Spin-polarized electrons in the n = 1 Landau level at ν = 1/5 with Coulomb repulsion: bounds in the thermodynamic limit

Spin-polarized electrons are restricted to the n = 1 Landau level of the infinite plane, at filling ν = 1/5. In units of the magnetic length ℓ and e²/ℓ, the potential's Fourier transform is 2πf(q)/q with f = 1, the level's form factor is F(q) exp(−q²/4) with F = 1 − (1/2) q², and a uniform background cancels the q = 0 term. Bound e, the least energy per particle of a translation-invariant state.

Bounds are rounded outwards (lower ones down, upper ones up). Gaps come from the printed numbers.

A full level has the exchange energy −X, with X = ½∫ f F² exp(−q²/2) dq ≈ 0.47000 (rounded up), and uniform Hartree–Fock has e₀ = −νX ≈ −0.0940. Fourier components b_G of the local filling add Σ b_G² U(G)/(2ν), where U is the direct minus the exchange potential. These periodic states (the crystals are triangular), averaged over translations, bound e from above. Each shows its first shells with |b_G| > 0.002, with U at the unrounded G, and r collects the other shells and the rounding.
Stripes of wave number 1.1, G ≈ 1.10, 2.20, 3.30: e₀ + (5/2)·[2·0.187²·(−0.494) + 2·0.151²·(−0.420) + 2·0.101²·(−0.355) + r] ≤ −0.252, with r ≈ −0.0024.
Electron crystal, G ≈ 1.20, 2.09, 2.41: e₀ + (5/2)·[6·0.139²·(−0.513) + 6·0.067²·(−0.426) + 6·0.047²·(−0.412) + r] ≤ −0.2887, with r ≈ −0.0015.
Two-electron bubbles, G ≈ 0.85, 1.48, 1.70: e₀ + (5/2)·[6·0.137²·(−0.331) + 6·0.053²·(−0.501) + 6·0.027²·(−0.467) + r] ≤ −0.237, with r ≈ −0.0095.
Three-electron bubbles, G ≈ 0.70, 1.20, 1.39: e₀ + (5/2)·[6·0.136²·(−0.083) + 6·0.050²·(−0.513) + 6·0.023²·(−0.511) + r] ≤ −0.168, with r ≈ −0.0111.

The pair projector on relative angular momentum m has the Fourier transform 4π L_m(q²) exp(−q²/2), with Laguerre's L_m. A positive-definite interaction costs at least its Hartree energy less its self-energy, which for that projector is ν − (−1)^m per particle. Pairs with even m don't occur, so their energies can be changed freely, and the others can be lowered. So add any pair energies w_m with w_m ≤ 0 for odd m and P(q) = f F² + 2q Σ w_m L_m(q²) ≥ 0 for q ≥ 0. Then e ≥ −X − (4/5) Σ_even w_m + (6/5) Σ_odd w_m.
With w₀, …, w₄ = −0.154, −0.035, −0.114, −0.021, 0, Σ w_m L_m(x) = −0.324 + 0.326 x − 0.177 x²/2! + 0.021 x³/3!, at x = q². An exact root count shows P ≥ 0, with local minima of 0.00035 at q ≈ 1.33 and 0.00077 at q ≈ 2.75. So e ≥ −0.47 + (−4/5)·(−0.268) + (6/5)·(−0.056) ≥ −0.3228.
With w₀, …, w₆ = −0.2109, −0.0687, −0.1401, −0.0372, −0.0116, −0.0032, 0.0001, Σ w_m L_m(x) = −0.4716 + 0.5223 x − 0.3518 x²/2! + 0.1136 x³/3! − 0.0261 x⁴/4! + 0.0026 x⁵/5! + 0.0001 x⁶/6!, at x = q². An exact root count shows P ≥ 0, with local minima of 0.00028 at q ≈ 1.24, 0.0035 at q ≈ 2.37 and 0.27 at q ≈ 3.62. So e ≥ −0.47 + (−4/5)·(−0.3625) + (6/5)·(−0.1091) ≥ −0.3110.

The table gives the best such bound, with w_m to six places, as more m are used, so its rows are separate certificates that can beat the more coarsely rounded working above. It also describes the dual optimum (uncertified): the rings where P = 0, which carry all its structure factor, and its pairs per particle in each channel, which would be 2/5 without correlations.
m ≤ | e ≥ | gap | first rings, q | pairs, m = 1, 3, … | time
0 | −0.4700 | 93% | – | – | 50 ms
2 | −0.4700 | 93% | – | – | 0.1 s
4 | −0.3227 | 17% | 1.32, 2.75 | 0, 0 | 0.2 s
6 | −0.3104 | 11% | 1.24, 2.38, 3.71 | 0, 0, 0 | 0.3 s
8 | −0.3086 | 10% | 1.22, 2.27, 3.38 | 0, 0, 0, 6×10⁻⁵ | 0.3 s
12 | −0.3086 | 10% | 1.22, 2.26, 3.37 | 0, 0, 0, 0.05 | 0.3 s
20 | −0.3081 | 10% | 1.21, 2.17, 2.67 | 0, 0, 0, 0.42 | 0.6 s
32 | −0.3080 | 9.9% | 1.20, 2.05, 2.41 | 0, 0, 0, 0.48 | 1 s
So −0.3080 ≤ e ≤ −0.2887, with the lower bound from the row m ≤ 32, whose own certificate isn't printed. Gaps are shares of e₀ − (−0.2887) = 0.1947, and include the trial state's error.

Other fillings, with m ≤ 20:
ν | e ≥ | e ≤ | best state tried
1/6 | −0.2883 | −0.2745 | electron crystal
1/4 | −0.3307 | −0.3025 | electron crystal
1/3 | −0.3545 | −0.3164 | electron crystal
2/5 | −0.3691 | −0.3322 | two-electron bubbles
1/2 | −0.3896 | −0.3533 | two-electron bubbles